Eight bosons in a tilted double well with repulsion: bounds from sums of squares

Eight bosons share two modes, with hopping 15, energy offset 4 and on-site interaction U = 1. S_z is half the population difference, and a constant is dropped. On the 9 states of S = 4, with [S_x, S_y] = iS_z,
H = S_z² − 30 S_x + 4 S_z.
Bound the lowest eigenvalue E.

Bounds are rounded outwards (lower ones down, upper ones up). Gaps and percentages come from the printed numbers, unless stated otherwise.

A coherent state along the unit vector n has ⟨S_x²⟩ = 14 n_x² + 2, so ⟨H⟩ = 14 n_z² − 120 n_x + 16 n_z + 2. At n = (√0.9879, 0, −0.11), E ≤ −118.862. At the unrounded minimum the curvatures of ⟨H⟩/S are 30.175 and 37.094, so harmonic fluctuations would lower its −118.8628 by (√37.094 − √30.175)²/4, to −118.9520 (uncertified). With m the projection on the unrounded best n, the states m = 3 and 2 lie 33.6 and 66.3 above m = 4, and |⟨4|H|2⟩| ≈ 2.62. Mixing m ≥ 2 gives E ≤ −118.9658 and m ≥ 0 gives E ≤ −118.9660.

Berezin–Lieb. H is an integral over coherent-state projectors, which resolve the identity, of a function found by S_x → 5 n_x and S_x² → 5·5.5 n_x² − 2.5. So E is at least that function's minimum on the sphere. The function is 27.5 n_z² − 150 n_x + 20 n_z − 2.5. Adding 75.35 (n² − 1) and completing squares, E ≥ −2.5 − 75.35 − 75²/75.35 − 10²/102.85 ≥ −153.474.

Real squares. Adding 3.37 times the Casimir S_x² + S_y² + S_z² = 20 gives H + 67.4 = 3.37 S_x² + 3.37 S_y² + 4.37 S_z² − 30 S_x + 4 S_z. Completing each square, E ≥ −67.4 − 15²/3.37 − 2²/4.37 ≥ −135.081. Equality would need the sharp values S_x ≈ 4.45, S_y = 0 and S_z ≈ −0.458, against ΔS_y ΔS_z ≥ |⟨S_x⟩|/2 ≈ 2.225.

Complex squares are positive too, and bring in the commutators:
A = 3.3 S_x − 0.31 iS_y − 13.125, A†A = 10.89 S_x² + 0.0961 S_y² − 86.625 S_x + 1.023 S_z + 172.265625,
B = 4.3 S_z − 3.75 iS_y + 1.845, B†B = 14.0625 S_y² + 18.49 S_z² − 16.125 S_x + 15.867 S_z + 3.404025.
With 3.3 times the Casimir,
H + 66 = 3.3 S_x² + 3.3 S_y² + 4.3 S_z² − 30 S_x + 4 S_z = A†A/3.3 + B†B/4.3 + r S_y² − 13.125²/3.3 − 1.845²/4.3,
where r = 3.3 − 0.31²/3.3 − 3.75²/4.3 ≈ 0.00053 > 0. So E ≥ −66 − 13.125²/3.3 − 1.845²/4.3 ≥ −118.994.

Diagonalization gives E ≤ −118.966090, which is about 0.103 below the best coherent state's −118.8628. Gaps are shares of that 0.103. The ground state's unrounded moments give ⟨A†A/3.3⟩ ≈ 0.021, ⟨B†B/4.3⟩ ≈ 0.0055 and ⟨r S_y²⟩ ≈ 0.0012. The harmonic estimate is too high by 14%. The best sums of squares of polynomials of degree d in the spin give these bounds, beside the (uncertified) moments of their dual solutions. Each row has its own certificate, which isn't printed, so d = 1 can beat the rounded squares above.
d | operators | E ≥ | gap | ⟨S_x²⟩ | ⟨S_y²⟩ | ⟨S_z²⟩ | ⟨S_x⟩ | ⟨S_z⟩ | time
1 | 4 | −118.992074 | 25% | 15.81 | 2.28 | 1.92 | 3.97 | −0.43 | 20 ms
2 | 9 | −118.966091 | 0.00097% | 15.82 | 2.22 | 1.96 | 3.97 | −0.43 | 60 ms
exact | – | −118.966091 | – | 15.82 | 2.22 | 1.96 | 3.97 | −0.43 | –

For other spins, with the linear terms multiplied by S/4, the energy, that scale and each method's gap are below. The row S = 4 uses the figures above, and the others unrounded ones.
S | E ≤ | scale | Berezin–Lieb | real squares | d = 1 | d = 2
2 | −29.267 | 0.0455 | 38509% | 16985% | 58% | ≤0.01%
4 | −118.966 | 0.103 | 33503% | 15646% | 25% | 0.00097%
8 | −479.624 | 0.218 | 31363% | 15112% | 12% | ≤0.01%
16 | −1925.981 | 0.449 | 30433% | 14908% | 5.8% | ≤0.01%